Which occupied and virtual blocks of T1 and T2 matter: two C–H σ bonds and one empty orbital of the molecule B1=CCS1 with its C3–H6 and C3–H7 bonds stretched to 1.50 Å

The molecule C₂H₃BS (SMILES B1=CCS1, with its heavy atoms numbered from the left), with its C3–H6 and C3–H7 bonds stretched from 1.09 to 1.50 Å. We keep 4 electrons in 5 localized RHF/6-31G* orbitals, and freeze the other 32. Filled in the mean field: 1 = σ(C3–H6), 2 = σ(C3–H7). Empty: 3 = p(B), 4 = σ*(C3–H6), 5 = σ*(C3–H7).

H = Σ h_pq E_pq + ½ Σ (pq|rs)(E_pq E_rs − δ_qr E_ps), where E_pq = a_p†a_q + b_p†b_q, and a and b annihilate up and down electrons. Our bounds are for this finite model, defined by these rounded integrals, with h_pq = h_qp, (pq|rs) = (qp|rs) = (rs|pq) and all others zero. Repulsion integrals under 10 were replaced by their mean field. All energies are in millihartree.
h11 = −1768, h22 = −1768, h33 = −624, h44 = −1300, h55 = −1300, h12 = −115, h13 = 65, h14 = −174, h15 = −36, h23 = 65, h24 = −36, h25 = −174, h34 = −7, h35 = −7, h45 = −19
(11|11) = 564, (11|22) = 335, (11|33) = 221, (11|44) = 542, (11|55) = 348, (22|22) = 564, (22|33) = 221, (22|44) = 348, (22|55) = 542, (33|33) = 490, (33|44) = 227, (33|55) = 227, (44|44) = 561, (44|55) = 364, (55|55) = 561
(12|12) = 14, (14|14) = 157, (15|15) = 18, (24|24) = 18, (25|25) = 157, (45|45) = 20
(11|12) = 17, (11|13) = −31, (11|14) = 10, (11|15) = −12, (11|23) = −17, (11|24) = 33, (11|25) = 88, (11|35) = −18, (22|12) = 17, (22|13) = −17, (22|14) = 88, (22|15) = 33, (22|23) = −31, (22|24) = −12, (22|25) = 10, (22|34) = −18, (33|13) = 30, (33|14) = 41, (33|23) = 30, (33|25) = 41, (33|45) = −17, (44|12) = 12, (44|13) = −30, (44|15) = −12, (44|23) = −15, (44|24) = 27, (44|25) = 99, (44|35) = −17, (55|12) = 12, (55|13) = −15, (55|14) = 99, (55|15) = 27, (55|23) = −30, (55|24) = −12, (55|34) = −17
(12|14) = 19, (12|15) = 11, (12|24) = 11, (12|25) = 19, (12|45) = 10, (14|15) = 10, (14|25) = 44, (14|34) = −17, (14|45) = −13, (15|45) = 15, (24|25) = 10, (24|45) = 15, (25|35) = −17, (25|45) = −13

We want the energy E of the lowest singlet to within 0.07, using only some blocks of the three-index conditions. A block takes each factor from one class of the mean field's orbitals: occupied (o), {1,2}; virtual (v), {3,4,5}. The variational 2-RDM (two-electron reduced density matrix) lower bound, or bootstrap, is a semidefinite program. Its unknowns are the one- and two-body moments (expectation values), and it minimizes ⟨H⟩ under conditions that the true state meets. The moments that it finds, the minimizer, need not be those of any state. They can be taken real, and averaged over spin rotations. We start with the sum rules ⟨N⟩ = 4, ⟨E_pq N⟩ = 4⟨E_pq⟩ and ⟨S²⟩ = 0, and with ⟨O†O⟩ ≥ 0 for every O that removes two electrons (the P condition), adds two (Q) or moves one (G). At each step we try further conditions, shortlist them, and from that list keep the cheapest that meets the target, or else the cheapest that gains at least half as much as the best. A new block can be a matrix of its own, or share one with other blocks, which adds the entries between them. If it joins the last matrix that we kept, we count only the rise in cost.

For orbital 1, say, α1 = a1†a1, β1 = b1†b1, α1′ = 1 − α1, n1 = E11, m1 = 2 − n1, S1 is its spin, and z1 projects on zero occupation. A configuration lists the number of electrons in each orbital. The upper bound comes from a trial state, here the lowest singlet eigenvector, at −4686.080. Its main configurations, with their weights rounded down, are 22000 94.9%, 02020 2.3%, 20002 2.3%, 11011 0.23%, 00022 0.06%, 20011 0.02%. Numbers are computed in floating point unless they are called proved. Proved bounds are rounded outwards. Unproved energies and gains can be off by 1 in their last digit, as we round them so that they add up. Working uses the printed numbers, an expectation value given without working uses the unrounded moments, and a 0 may be a small number rounded.

Step 1. P, Q and G give −4687.114, which leaves a gap of 1.034. We show a few of the moments, rounded, in units of 10⁻⁵. We mostly pick ones that differ a lot from the trial state's, or that a test below depends on.
moment | meaning | trial state | minimizer
m1n4 | holes in σ(C3–H6) times electrons in σ*(C3–H6) | 9859 | 10175
S1·S5 | spin correlation of σ(C3–H6) and σ*(C3–H7) | 8 | 96
S2·S4 | spin correlation of σ(C3–H7) and σ*(C3–H6) | 8 | 96
E21² | a pair from σ(C3–H6) to σ(C3–H7) | 638 | 1596
E51² | a pair from σ(C3–H6) to σ*(C3–H7) | −1930 | −5114
E54² | a pair from σ*(C3–H6) to σ*(C3–H7) | 627 | 1586
E41E52 | electrons from σ(C3–H6) to σ*(C3–H6) and from σ(C3–H7) to σ*(C3–H7) | −9590 | −10949
Against the trial state, the minimizer changes the terms of H that move no electrons by +1.42. Among the others, it saves most on moving two electrons from σ(C3–H6) and σ(C3–H7) to σ*(C3–H6) and σ*(C3–H7) (−1.20), then a pair from σ(C3–H6) to σ*(C3–H7) (−0.57), then a pair from σ(C3–H7) to σ*(C3–H6) (−0.57).

To find the numbered tests, we scan thousands of simple three-index inequalities at the minimizer, and pick a few that it breaks, favouring short ones with a large estimated gain.

Erdahl's T2 condition is ⟨O†O + OO†⟩ ≥ 0 for any sum O of products of a creator followed by two annihilators. The three-body terms cancel.
(1) This tests the amplitude for moving a pair from σ*(C3–H6) to σ*(C3–H7) with the T2 operators u = b5†a1a4, v = b5†a2a5 and w = b4†a1a5, writing (u,v) for ⟨u†v + vu†⟩.
(u,u) = ⟨α1α4β5′ + α1′α4′β5⟩ = ⟨α4 − α1′α4 + α1′β5 − α4β5⟩ = 2631 − 2601 + 266 − 254 = 42
(v,v) = ⟨α2α5β5′ + α2′α5′β5⟩ = ⟨α5 − α2′α5 + α2′β5 − α5β5⟩ = 2631 − 2601 + 2486 − 2493 = 23
(w,w) = ⟨α1β4′α5 + α1′β4α5′⟩ = ⟨α5 + α1′β4 − α1′α5 − β4α5⟩ = 2631 + 2486 − 202 − 254 = 4661
(u,v) = ⟨a2†a5†a4a1⟩ = 14
(u,w) = ⟨−a5†b5†b4a4⟩ = −793
(v,w) = ⟨−a1†b5†b4a2⟩ = 114
For O = 8u − 3v + w, (O,O) = 64(42) + 9(23) + 4661 − 48(14) + 16(−793) − 6(114) = −6488, which is impossible. The trial state gives 1761.

T1 is like T2, but for products of three annihilators.
(2) This tests the amplitude for moving a pair from σ(C3–H6) to σ(C3–H7) with the T1 operators u = a1b1a4 and v = a2b2a4.
(u,u) = ⟨α1β1α4 + α1′β1′α4′⟩ = ⟨α4 + α1′β1′ − α1′α4 − β1′α4⟩ = 2631 + 2504 − 2601 − 2486 = 48
(v,v) = ⟨α2β2α4 + α2′β2′α4′⟩ = ⟨α4 + α2′β2′ − α2′α4 − β2′α4⟩ = 2631 + 2504 − 202 − 266 = 4667
(u,v) = ⟨a2†b2†b1a1⟩ = 798
For O = 8u − v, (O,O) = 64(48) + 4667 − 16(798) = −5029, which is impossible. The trial state gives 2856.

A condition's cost is its number of Lagrange multipliers: one for an equation or inequality, and r(r + 1)/2 for each spin block with r rows, which makes 1000 for P, Q and G. Its least eigenvalue is that of its matrix at the current minimizer, in the moments' units, with a row for each distinct product of operators. Its gain is the rise in the bound when we add it and solve again.
condition | cost | least eigenvalue | gain
T1 on ooo | 3 | 95010 | 0.000
T1 on oov | 84 | −140 | 0.347
T1 on ovv | 192 | −128 | 0.348
T1 on vvv | 37 | 94898 | 0.000
T2 on o†oo | 39 | 43 | 0.000
T2 on o†ov | 378 | −167 | 0.325
T2 on o†vv | 192 | 94735 | 0.000
T2 on v†oo | 84 | 94894 | 0.000
T2 on v†ov | 837 | −194 | 0.360
T2 on v†vv | 423 | 2.9 | 0.000
We keep T1 on oov, and the gap falls to 0.687.

Step 2.
moment | meaning | trial state | minimizer
m1n4 | holes in σ(C3–H6) times electrons in σ*(C3–H6) | 9859 | 10078
m2n5 | holes in σ(C3–H7) times electrons in σ*(C3–H7) | 9859 | 10078
S1·S2 | spin correlation of σ(C3–H6) and σ(C3–H7) | −47 | −8
S1·S5 | spin correlation of σ(C3–H6) and σ*(C3–H7) | 8 | −26
E51E42 | electrons from σ(C3–H6) to σ*(C3–H7) and from σ(C3–H7) to σ*(C3–H6) | 4190 | 5283

(3) This tests the amplitude for moving two electrons from σ(C3–H6) and σ*(C3–H6) to σ(C3–H7) and σ*(C3–H7) with the T2 operators u = b4†a2a5, v = b2†a1a2 and w = b1†a2a4.
(u,u) = ⟨α2β4′α5 + α2′β4α5′⟩ = ⟨α5 + α2′β4 − α2′α5 − β4α5⟩ = 2625 + 200 − 2583 − 192 = 50
(v,v) = ⟨α1α2β2′ + α1′α2′β2⟩ = ⟨β2′ + α1′α2′ − α1′β2′ − α2′β2′⟩ = 2632 + 178 − 183 − 2481 = 146
(w,w) = ⟨β1′α2α4 + β1α2′α4′⟩ = ⟨α2′ − β1′α2′ + β1′α4 − α2′α4⟩ = 2632 − 183 + 2456 − 218 = 4687
(u,v) = ⟨a5†b2†b4a1⟩ = −93
(u,w) = ⟨−a4†b4†b1a5⟩ = −179
(v,w) = ⟨a4†b2†b1a1⟩ = −232
For O = 17u + 11v + w, (O,O) = 289(50) + 121(146) + 4687 + 374(−93) + 34(−179) + 22(−232) = −9169, which is impossible. The trial state gives 8658.

(4) This tests the amplitude for moving two electrons from σ(C3–H6) and σ*(C3–H6) to σ(C3–H7) and σ*(C3–H7) with the T1 operators u = a1a4b4, v = b2a4a5 and w = a1b1a5.
(u,u) = ⟨α1α4β4 + α1′α4′β4′⟩ = ⟨α1′ − α1′α4 − α1′β4 + α4β4⟩ = 2632 − 2583 − 2456 + 2458 = 51
(v,v) = ⟨β2α4α5 + β2′α4′α5′⟩ = ⟨β2′ − β2′α4 − β2′α5 + α4α5⟩ = 2632 − 200 − 2456 + 174 = 150
(w,w) = ⟨α1β1α5 + α1′β1′α5′⟩ = ⟨α5 + α1′β1′ − α1′α5 − β1′α5⟩ = 2625 + 2481 − 218 − 200 = 4688
(u,v) = ⟨−a5†b2†b4a1⟩ = 93
(u,w) = ⟨−a4†b4†b1a5⟩ = −179
(v,w) = ⟨−a4†b2†b1a1⟩ = 232
For O = 16u − 10v + w, (O,O) = 256(51) + 100(150) + 4688 − 320(93) + 32(−179) − 20(232) = −7384, which is impossible. The trial state gives 8273.

From here on we list a block on its own only if its least eigenvalue is negative, and among the six lowest for single blocks. We try only a few shared matrices: up to five that add a block to the last matrix that we kept and, from step 3, up to two that pair new blocks of the other type, T1 or T2. Where there are more to choose from, we compare their least eigenvalues, and favour low ones. We solve with 12 conditions, and list 6.
condition | cost | least eigenvalue | gain
T1 on ovv | 192 | −8.5 | 0.011
T2 on o†ov | 378 | −0.74 | 0.001
T2 on v†ov | 837 | −7.0 | 0.014
T1 on oov and ooo in one matrix | 27 | −14 | 0.025
T1 on oov and ovv in one matrix | 426 | −114 | 0.270
T1 on oov and vvv in one matrix | 136 | −54 | 0.152
The last addition has cut the gain of T1 on ovv from 0.348 to 0.011. We keep T1 on oov and vvv in one matrix, and the gap falls to 0.535.

Step 3.
moment | meaning | trial state | minimizer
z2 | σ(C3–H7) empty | 2421 | 2476
m2n5 | holes in σ(C3–H7) times electrons in σ*(C3–H7) | 9859 | 10070
S1·S5 | spin correlation of σ(C3–H6) and σ*(C3–H7) | 8 | 30
S2·S4 | spin correlation of σ(C3–H7) and σ*(C3–H6) | 8 | 30
E41E52 | electrons from σ(C3–H6) to σ*(C3–H6) and from σ(C3–H7) to σ*(C3–H7) | −9590 | −10192

(5) This tests the amplitude for moving two electrons from σ(C3–H7) and σ*(C3–H6) to σ(C3–H6) and σ*(C3–H7) with the T2 operators u = b2†a1a2, v = b5†a2a4 and w = b1†a2a4.
(u,u) = ⟨α1α2β2′ + α1′α2′β2⟩ = ⟨β2′ + α1′α2′ − α1′β2′ − α2′β2′⟩ = 2629 + 156 − 199 − 2476 = 110
(v,v) = ⟨α2α4β5′ + α2′α4′β5⟩ = ⟨α4 − α2′α4 + α2′β5 − α4β5⟩ = 2620 − 192 + 2453 − 202 = 4679
(w,w) = ⟨β1′α2α4 + β1α2′α4′⟩ = ⟨α2′ − β1′α2′ + β1′α4 − α2′α4⟩ = 2629 − 199 + 2453 − 192 = 4691
(u,v) = ⟨a1†b5†b2a4⟩ = 713
(u,w) = ⟨a4†b2†b1a1⟩ = −248
(v,w) = ⟨b5†b1α2′ − b5†b1α4⟩ = 48 − 37 = 11
For O = 20u − 3v + w, (O,O) = 400(110) + 9(4679) + 4691 − 120(713) + 40(−248) − 6(11) = −4744, which is impossible. The trial state gives 2178.

(6) This tests the amplitude for moving two electrons from σ(C3–H7) and σ*(C3–H6) to σ(C3–H6) and σ*(C3–H7) with the T1 operators u = a1a2b5, v = b1a4a5 and w = a2b2a4.
(u,u) = ⟨α1α2β5 + α1′α2′β5′⟩ = ⟨β5 + α1′α2′ − α1′β5 − α2′β5⟩ = 2620 + 156 − 212 − 2453 = 111
(v,v) = ⟨β1α4α5 + β1′α4′α5′⟩ = ⟨β1′ − β1′α4 − β1′α5 + α4α5⟩ = 2629 − 2453 − 212 + 150 = 114
(w,w) = ⟨α2β2α4 + α2′β2′α4′⟩ = ⟨α4 + α2′β2′ − α2′α4 − β2′α4⟩ = 2620 + 2476 − 192 − 212 = 4692
(u,v) = 0
(u,w) = ⟨a1†b5†b2a4⟩ = 713
(v,w) = ⟨a5†b1†b2a2⟩ = −248
For O = 6u − 2v − w, (O,O) = 36(111) + 4(114) + 4692 − 24(0) − 12(713) + 4(−248) = −404, which is impossible. The trial state gives 191.

We solve with 12 conditions, and list 7.
condition | cost | least eigenvalue | gain
T1 on ovv | 192 | −4.2 | 0.008
T2 on o†ov | 378 | −1.6 | 0.005
T2 on v†ov | 837 | −2.6 | 0.007
T1 on oov, vvv and ooo in one matrix | 43 | −17 | 0.034
T1 on oov, vvv and ovv in one matrix | 576 | −103 | 0.405
T2 on o†ov and v†ov in one matrix | 2295 | −67 | 0.330
T2 on v†ov and v†vv in one matrix | 2394 | −57 | 0.216
We keep T1 on oov, vvv and ovv in one matrix, and the gap falls to 0.130.

Step 4.
moment | meaning | trial state | minimizer
m1m2 | holes in σ(C3–H6) times holes in σ(C3–H7) | 568 | 435
m1n5 | holes in σ(C3–H6) times electrons in σ*(C3–H7) | 662 | 529
n4n5 | electrons in σ*(C3–H6) times electrons in σ*(C3–H7) | 574 | 440
E41² | a pair from σ(C3–H6) to σ*(C3–H6) | −30381 | −30397
E41E52 | electrons from σ(C3–H6) to σ*(C3–H6) and from σ(C3–H7) to σ*(C3–H7) | −9590 | −10062
Against the trial state, the minimizer changes the terms of H that move no electrons by +0.245. Among the others, it saves most on moving two electrons from σ(C3–H6) and σ(C3–H7) to σ*(C3–H6) and σ*(C3–H7) (−0.415).

We solve with 10 conditions, and list 3.
condition | cost | least eigenvalue | gain
T1 on oov, vvv, ovv and ooo in one matrix | 79 | −3.2 | 0.010
T2 on o†oo and v†ov in one matrix | 1200 | 0 | 0.000
T2 on o†ov and v†vv in one matrix | 1557 | 0 | 0.000
We keep T1 on oov, vvv, ovv and ooo in one matrix, and the gap falls to 0.120.

In one more step we solve with 8 conditions, but find none that narrows the gap, so we stop.

T2′ extends T2 by letting each of its two squares add its own single annihilators, on any of the same orbitals, to O.
These four additions cost 875, and fall short of the target. For comparison, P, Q and G would leave 0.120 with all of T1 at a cost of 875, or 0.002 with all of T2′ at a cost of 10455.

For the conditions that we kept, the Lagrange multipliers write H as a constant plus terms with nonnegative expectation values (a sum-of-squares certificate, too long to print). Rounding them and the trial state, checking in exact arithmetic and rounding the result outwards proves −4686.201 ≤ E ≤ −4686.080.
Evaluating the certificate in the trial state shows where the remaining gap is, rounded so as to add up: 0.002 in P, 0.097 in G and 0.021 in T1 on oov, vvv, ovv and ooo in one matrix. The other condition has under 0.001.